Second-order bounds on the C4–C5 π bond order in thiopyrylium

Thiopyrylium, C₅H₅S⁺, is the planar ring S–CH–CH–CH–CH–CH, numbered 1 to 6 in that order. The ring atoms lie on a circle in the yz plane, with z pointing from its centre to S1 and numbers increasing from +z towards +y, and outside bonds are radial. Its bonds, and their symmetric copies, are S1–C2 = 1.69, C2–C3 = 1.39, C3–C4 = 1.40 and C–H = 1.09 Å. Ĥ is the Coulomb Hamiltonian of 6 π electrons (44 more are frozen) in 6 orbitals: π₁² π₂² π₃² of Hartree–Fock (RHF) in cc-pVDZ, and the 3 virtual π combinations closest to the STO-3G space. Its rounded integrals define a finite-basis problem, not the continuum one. Energies are in Eh, with totals counted from E(RHF) = −589.526 Eh. The Fock levels are π₁ −0.734 (33% on S1), π₂ −0.587 (40% on S1), π₃ −0.575 (28% each on C2 and C6), π₄ −0.097 (29% on C4), π₅ 0.009 (28% each on C3 and C5) and π₆ 0.198 (30% on C4). Percentages are uncertified weights of orbitals on atoms and, below, of vectors in excitations i → a of the RHF determinant (only the largest are listed).

ψ is the lowest of 95 ¹A₁ states (in C₂v), and A is the C4–C5 π bond order, ½(u†v + v†u) summed over spin, for their atomic p_x orbitals u and v, averaged over its C₂v images. Operators are projected on these states. Atomic orbitals are the valence STO-3G functions, projected on the active orbitals and Löwdin-orthogonalized. Enclose ⟨A⟩ in ψ with a width quadratic in the error of the trial states φ: configuration interaction truncated by excitation rank. A sharp floor under the second level may be used. Bounds are rounded outwards. Widths are taken from the printed bounds; other table entries, intermediate steps and diagnostics use unrounded values.

As exceptions, shares of the width and ratios quoted in the text come from the printed numbers. The bound s on the sine of φ's angle to ψ is rounded up.

The one-electron matrix of A has the rounded eigenvalues −0.354, 0 (×4), 0.354. Filling the unrounded ones from either end with 3 pairs gives A₋ = −0.71 ≤ A ≤ A₊ = 0.71. The second ¹A₁ level (72% π₂ → π₄), rounded down, is β = 0.214. A verified Cholesky factorization of Ĥ − β plus a rank-one term proves that only ψ lies below it (this step needs the whole matrix, and is not timed below). Let E and a be the means in φ, r = (Ĥ − E)φ, σ = ‖r‖ and f = (A − a)φ. By Temple and Eckart, the sine of φ's angle to ψ is at most s = σ/√(σ² + (β − E)²).

For x ⊥ φ, subtracting [Ĥ, |x⟩⟨φ| − |φ⟩⟨x|] from A leaves ⟨A⟩ unchanged since ψ is an eigenstate (the hypervirial theorem). In φ, the mean becomes a′ = a − 2⟨r, x⟩ and the spread ρ = ‖f − Kx‖, where K is Ĥ − E projected off φ. Splitting ψ along and across φ then puts ⟨A⟩ between a′ ∓ 2sρ + s²(A∓ − a′ ∓ 2σ‖x‖), and solving Kx ≈ f removes the term linear in s.

CISDTQ has E = −0.0611 and σ = 0.007483, so s = 0.007483/√(0.007483² + 0.2751²) ≈ 0.0272. It has a = 0.60350, ‖f‖ = 0.2324 and ⟨r, f⟩ = −1.03×10⁻⁶. On f, K has mean 0.67776 and root mean square 0.73742, so the best multiple is x = (0.67776/0.73742²) f = 1.25 f, with ρ = 0.2324×√(1 − (0.67776/0.73742)²) ≈ 0.0916. With x minimizing ρ among m vectors f, Kf, …:
m | ms | ρ | ‖x‖ | a′ | 2sρ | lower | upper
0 | – | 0.232 | 0 | 0.60350 | 0.0126 | 0.589 | 0.617
1 | 0.9 | 0.0916 | 0.290 | 0.60350 | 0.00498 | 0.597 | 0.609
2 | 3 | 0.0496 | 0.394 | 0.60336 | 0.00270 | 0.5996 | 0.6062
4 | 4 | 0.0138 | 0.474 | 0.60346 | 0.000750 | 0.6017 | 0.6043
8 | 7 | 0.00131 | 0.487 | 0.60346 | 7.14×10⁻⁵ | 0.6024 | 0.6037
16 | 10 | 3.78×10⁻⁶ | 0.487 | 0.60346 | 2.06×10⁻⁷ | 0.6024 | 0.6036

At m = 8 the bounds are 0.60346 − 7.14×10⁻⁵ − 0.000739×(1.313 + 0.0073) and 0.60346 + 7.14×10⁻⁵ + 0.000739×(0.107 + 0.0073). The two terms in ρ are then 11% of the width, against 90% at m = 0. The last x is 28% π₁ → π₄, 28% π₂ → π₄ and 12% π₂² → π₄², and its largest contributions to a′ − a are −3.0×10⁻⁵ (π₁² π₂² π₃² → π₄² π₅² π₆²), −7.1×10⁻⁶ (π₁ π₂² π₃² → π₄ π₅² π₆²) and −3.4×10⁻⁶ (π₁² π₂ π₃² → π₄ π₅² π₆²).

Diagonalization gives 0.60345, from which these errors are counted. Each row uses the first m within 15% of its best width (before clipping to A's range), and the last column divides its width by 0.0263, the distance from RHF's 0.6297 to the uncertified true 0.6034 (A₋ or A₊ marks a bound no better than that):
φ | dimension | σ | s | error of a | of the last a′ | width at m = 0 | m used | lower | upper | relative width
RHF | 1 | 0.215 | 0.709 | 0.026 | 0.035 | 1.0 | 1 | −0.3 | A₊ | 38
CISD | 31 | 0.0640 | 0.229 | 0.0033 | 0.0018 | 0.28 | 8 | 0.532 | 0.615 | 3.2
CISDT | 64 | 0.0583 | 0.210 | 0.0032 | 0.0013 | 0.26 | 8 | 0.544 | 0.613 | 2.6
CISDTQ | 89 | 0.00748 | 0.0272 | 5.4×10⁻⁵ | 1.4×10⁻⁵ | 0.028 | 8 | 0.6024 | 0.6037 | 0.049
CISDTQ5 | 94 | 0.00667 | 0.0243 | 4.1×10⁻⁵ | 9.0×10⁻⁶ | 0.024 | 16 | 0.60268 | 0.60353 | 0.032

From CISD to CISDTQ5, s falls 9.4-fold, the plain width 12-fold and the corrected one 98-fold. The RHF value, 0.629738, is first excluded by CISD, and CISDTQ5 proves that correlation in this space lowers ⟨A⟩ by 0.02620 to 0.02706. Of the uncertified shift, −0.0263, changes of occupation (chiefly π₁ −0.032, π₂ −0.064, π₃ −0.075, π₄ +0.075 and π₅ +0.065) supply −0.0286. The other 0.0023 is off-diagonal, A_pq times the density matrix, with its largest terms from π₂–π₄ (2×0.0769×0.0511 ≈ 0.0079) and π₁–π₄ (2×0.0794×(−0.0206) ≈ −0.0033).